Quantum bond vibrations in the anion of planar cyclooctatetraene, C₈H₈⁻

In a Su–Schrieffer–Heeger model without Coulomb terms, 9 π electrons in all, each of spin ½, move on 8 carbon atoms, bonded along 1–2–3–4–5–6–7–8–1. The one-electron matrix h has −t on each of the 8 bonds, and each t is the coordinate of its own untruncated oscillator, with the potential (t − 1)²/κ and the quantum ω. In units of an unstrained bond's hopping, κ = 0.6 and ω = 0.1. Enclose the ground energy E, counted from the free oscillators' zero-point energy.

Bounds are rounded outwards (lower ones down, upper ones up), and both terms of a bond's energy are rounded so as to lower it. The tables' gaps come from the printed numbers.

At t = 1, det(x + h) = x²(x − 2)(x + 2)(x² − 2)². The occupied Hückel levels are −2.000, −1.414, −1.414, 0, 0, the last singly, which before rounding give −9.657. A Lewis structure that doubles 1–8, 2–3, 4–5, at t = 1.6, gives E ≤ −3·2.6 = −7.8.

At any geometry the electrons' energy is at least −tr|X| + μ, with X = h − μ, and tr|X| ≤ tr(A + XA⁻¹X)/2 for every matrix A > 0. That is quadratic in the t's, so H lies above a set of softened harmonic oscillators. For μ = 0 and a diagonal A, each atom adds −A/2. A bond gains −ct², with c the mean of 1/A on its two atoms, and its ground energy is −c/(1 − κc) + (ω/2)(√(1 − κc) − 1).
A = 2, as in McClelland's bound, gives E ≥ −8·1 − 8(0.7143 + 0.0082) = −13.78.

From above, relaxing the bonds to t = 1 + κp, with p the bond order, moves the levels to −2.72, −1.93, −1.93, −0.18, 0.18, at an elastic cost of 1.849. From the unrounded levels, that determinant gives E ≤ −11.494, and mixing in states with one phonon and one electron–hole pair gives E ≤ −11.518 (20 ms). The tables give upper minus lower bound relative to the upper bound's gain over Hückel, here 1.861. The choice A = |X|, with μ at the Fermi level, makes the inequality exact at one geometry, but here μ lies on the half-filled level, so |X| is singular. The first row is worked above, and the last bound is a separate certificate with a full matrix A.
A | E ≥ | gap
a number | −13.78 | 122%
optimized (30 ms) | −11.853 | 18%

The optimized A leaves frequencies of 0.15, 0.36, 0.36, 0.62, 0.62, 0.79, 0.79, 0.86 times ω. Against the determinant it loses 0.359, 52% of that in the potential's minimum and 48% in zero-point energy, while the phonon admixture gains 0.024. Uncertified:
bonds | relaxed t | mean t in the lower bound
1–2, 3–4, 5–6, 7–8 | 1.45 | 1.36
1–8, 2–3, 4–5, 6–7 | 1.27 | 1.36

one change | range of relaxed t | E ≥, optimized A | E ≤ | gap
ω = 0.03 | as above | −11.728 | −11.501 | 12%
ω = 0.3 | as above | −12.154 | −11.561 | 31%
ω = 0.5 | as above | −12.400 | −11.597 | 41%
ω = 1 | as above | −12.915 | −11.669 | 62%
κ = 0.1 | 1.05 to 1.07 | −10.090 | −9.966 | 40%
κ = 0.2 | 1.09 to 1.15 | −10.454 | −10.276 | 29%
κ = 0.3 | 1.14 to 1.22 | −10.807 | −10.586 | 24%
κ = 1.2 | 1.52 to 1.92 | −13.963 | −13.390 | 15%
κ = 1.5 | 1.64 to 2.16 | −15.034 | −14.330 | 15%